When does the well e^(−r) − e^(−6r) first bind in the s wave? Pointwise and averaged bounds

Take H = −∇² − g v(r) (ħ = 1, mass ½) in the continuum in three dimensions, with v(r) = e^(−r) − e^(−6r). Bound states with ℓ = 0 appear at g = g₁, g₂, …. Write the radial function at zero energy as f/r, and bound g₁ by iterating from f₀ = 1. Compare the start 1 − e^(−2r), and the case of v multiplied by e^(−r).

Bounds are rounded outwards (lower ones down, upper ones up), and Temple's parameter ρ is rounded down. Errors and gaps come from the printed numbers.

Let h = Gf be the bounded solution of −h″ = v f with h(0) = 0. G has a positive kernel and eigenvalues 1/gⱼ, so g₁ lies between the extremes of f/Gf for any positive f (Collatz–Wielandt). Put fₙ₊₁ = Gfₙ.

v f₀ = e^(−r) − e^(−6r)
f₁ = 35/36 − e^(−r) + e^(−6r)/36
f₀/f₁ has its minimum 1/(35/36) = 36/35 ≈ 1.0286 at r = ∞, and diverges at r = 0. Indeed f₀ − (36/35)f₁ = z(36 − z⁵)/35 ≥ 0, with z = e^(−r).
v f₁ = 35e^(−r)/36 − e^(−2r) − 35e^(−6r)/36 + 37e^(−7r)/36 − e^(−12r)/36
f₂ = 60625/84672 − 35e^(−r)/36 + e^(−2r)/4 + 35e^(−6r)/1296 − 37e^(−7r)/1764 + e^(−12r)/5184
f₁/f₂ has its minimum (35/36)/(60625/84672) = 16464/12125 ≈ 1.3579 at r = ∞, and has its maximum, from the slopes, (5/6)/(1375/3024) = 504/275 ≈ 1.8327 at r = 0. Indeed f₁ − (16464/12125)f₂ = z(1 − z)(419220 − 25308z − 25308z² − 25308z³ − 25308z⁴ − 36953z⁵ + 343z⁶ + 343z⁷ + 343z⁸ + 343z⁹ + 343z¹⁰)/1309500 ≥ 0, with z = e^(−r). Then f₃ and f₄ are found in the same way, but not written out.

G is symmetric, so aᵢ₊ⱼ = ∫₀^∞ v fᵢ fⱼ dr depends only on i + j, and each aₖ/aₖ₊₁ is a Rayleigh quotient above g₁.
a₀ = 1 − 1/6 = 5/6 ≈ 0.8333333
a₁ = 35/36 − 1/2 − 35/216 + 37/252 − 1/432 = 1375/3024 ≈ 0.4546958, a₀/a₁ = 504/275 ≈ 1.832727
a₂ = 91625/303264 ≈ 0.3021295, a₁/a₂ = 7722/5131 ≈ 1.504970
a₃ ≈ 0.2055440, a₂/a₃ ≈ 1.469902
a₄ ≈ 0.1403680, a₃/a₄ ≈ 1.464322

Temple's inequality needs a number ρ ≤ g₂. Here Tr G = ∫ r v dr = 35/36 ≈ 0.97222, so g₁ ≤ a₁/a₂ ≤ 1.505 gives g₂ ≥ 1/(35/36 − 1/1.505) ≥ 3.24. With ρ = 3.24, g₁ ≥ (ρaₖ₊₁ − aₖ)/(ρaₖ₊₂ − aₖ₊₁) if the numerator is positive, and k = 0 gives about 0.639881/0.524204. The row for fₙ gives the extremes of fₙ₋₁/fₙ, and then Temple's lower and Rayleigh's upper bound from the unrounded moments up to a₂ₙ, each pair with its relative gap.

iterate | least ratio | greatest | gap/g₁ | Temple | Rayleigh | gap/g₁
f₁ | 1.02 | none | open | 1.22 | 1.505 | 19%
f₂ | 1.35 | 1.84 | 33% | 1.4597 | 1.4644 | 0.32%
f₃ | 1.440 | 1.505 | 4.4% | 1.46302 | 1.463168 | 0.010%
f₄ | 1.4587 | 1.4700 | 0.77% | 1.4631241 | 1.4631291 | 0.00034%

A validated node count gives 1.46312769 < g₁ < 1.46312770, and g₂ ≈ 7.944. Measured from the middle of that interval, the last step divided the least ratio's error by 5.2 and Rayleigh's by 29. Knowing g₂ ≥ 7.94 would raise Temple's bound at f₂ to 1.463060, and cut its error from 0.23% to 0.0046%.

Starting instead from f₀ = 1 − e^(−2r):
v f₀ = e^(−r) − e^(−3r) − e^(−6r) + e^(−8r)
f₁ = 505/576 − e^(−r) + e^(−3r)/9 + e^(−6r)/36 − e^(−8r)/64
f₀/f₁ has its minimum 1/(505/576) = 576/505 ≈ 1.1406 at r = ∞, and has its maximum, from the slopes, 2/(5/8) = 16/5 = 3.2 at r = 0. Indeed f₀ − (576/505)f₁ = z(1 − z)(576 + 71z + 7z² + 7z³ + 7z⁴ − 9z⁵ − 9z⁶)/505 ≥ 0, with z = e^(−r).
v f₁ = 505e^(−r)/576 − e^(−2r) + e^(−4r)/9 − 505e^(−6r)/576 + 37e^(−7r)/36 − 73e^(−9r)/576 − e^(−12r)/36 + e^(−14r)/64
f₂ = 1437125/2286144 − 505e^(−r)/576 + e^(−2r)/4 − e^(−4r)/144 + 505e^(−6r)/20736 − 37e^(−7r)/1764 + 73e^(−9r)/46656 + e^(−12r)/5184 − e^(−14r)/12544
f₁/f₂ has its minimum (505/576)/(1437125/2286144) = 400869/287425 ≈ 1.3947 at r = ∞, and has its maximum, from the slopes, (5/8)/(7075/18144) = 2268/1415 ≈ 1.6028 at r = 0.
a₀ = 1 − 2/3 + 1/5 − 1/6 + 1/4 − 1/10 = 31/60 ≈ 0.5166667
a₁ = 2152925/6386688 ≈ 0.3370957, a₀/a₁ = 16498944/10764625 ≈ 1.532700
a₂ ≈ 0.2285295, a₁/a₂ ≈ 1.475064
So a₁/a₂ gives g₁ ≤ 1.476, an error of 0.88% instead of 2.9%, and f₁/f₂ lies between 1.394 and 1.61, a gap of 15% instead of 33%.

For v multiplied by e^(−r), from f₀ = 1:
v f₀ = e^(−2r) − e^(−7r)
f₁ = 45/196 − e^(−2r)/4 + e^(−7r)/49
f₀/f₁ has its minimum 1/(45/196) = 196/45 ≈ 4.3556 at r = ∞, and diverges at r = 0. Indeed f₀ − (196/45)f₁ = z²(49 − 4z⁵)/45 ≥ 0, with z = e^(−r).
v f₁ = 45e^(−2r)/196 − e^(−4r)/4 − 45e^(−7r)/196 + 53e^(−9r)/196 − e^(−14r)/49
f₂ = 501875/12446784 − 45e^(−2r)/784 + e^(−4r)/64 + 45e^(−7r)/9604 − 53e^(−9r)/15876 + e^(−14r)/9604
f₁/f₂ has its minimum (45/196)/(501875/12446784) = 571536/100375 ≈ 5.6940 at r = ∞, and has its maximum, from the slopes, (5/14)/(2375/49392) = 3528/475 ≈ 7.4274 at r = 0.
a₀ = 1/2 − 1/7 = 5/14 ≈ 0.3571429
a₁ = 45/392 − 1/16 − 45/1372 + 53/1764 − 1/686 = 2375/49392 ≈ 0.04808471, a₀/a₁ = 3528/475 ≈ 7.427368
a₂ = 68375/8874096 ≈ 0.007705010, a₁/a₂ = 10241/1641 ≈ 6.240707
a₃ ≈ 0.0012592793, a₂/a₃ ≈ 6.118587
a₄ ≈ 0.00020643961, a₃/a₄ ≈ 6.099989
Tr G = 45/196 ≈ 0.22959 and g₁ ≤ a₁/a₂ ≤ 6.241 allow ρ = 14.4. Temple's quotient at f₂ is about 0.0104286/0.00171345, so the moments give 6.0863 ≤ g₁ ≤ 6.1000, while f₁/f₂ lies between 5.69 and 7.43. These gaps are 0.22% and 29% of the node count's g₁ ≈ 6.096.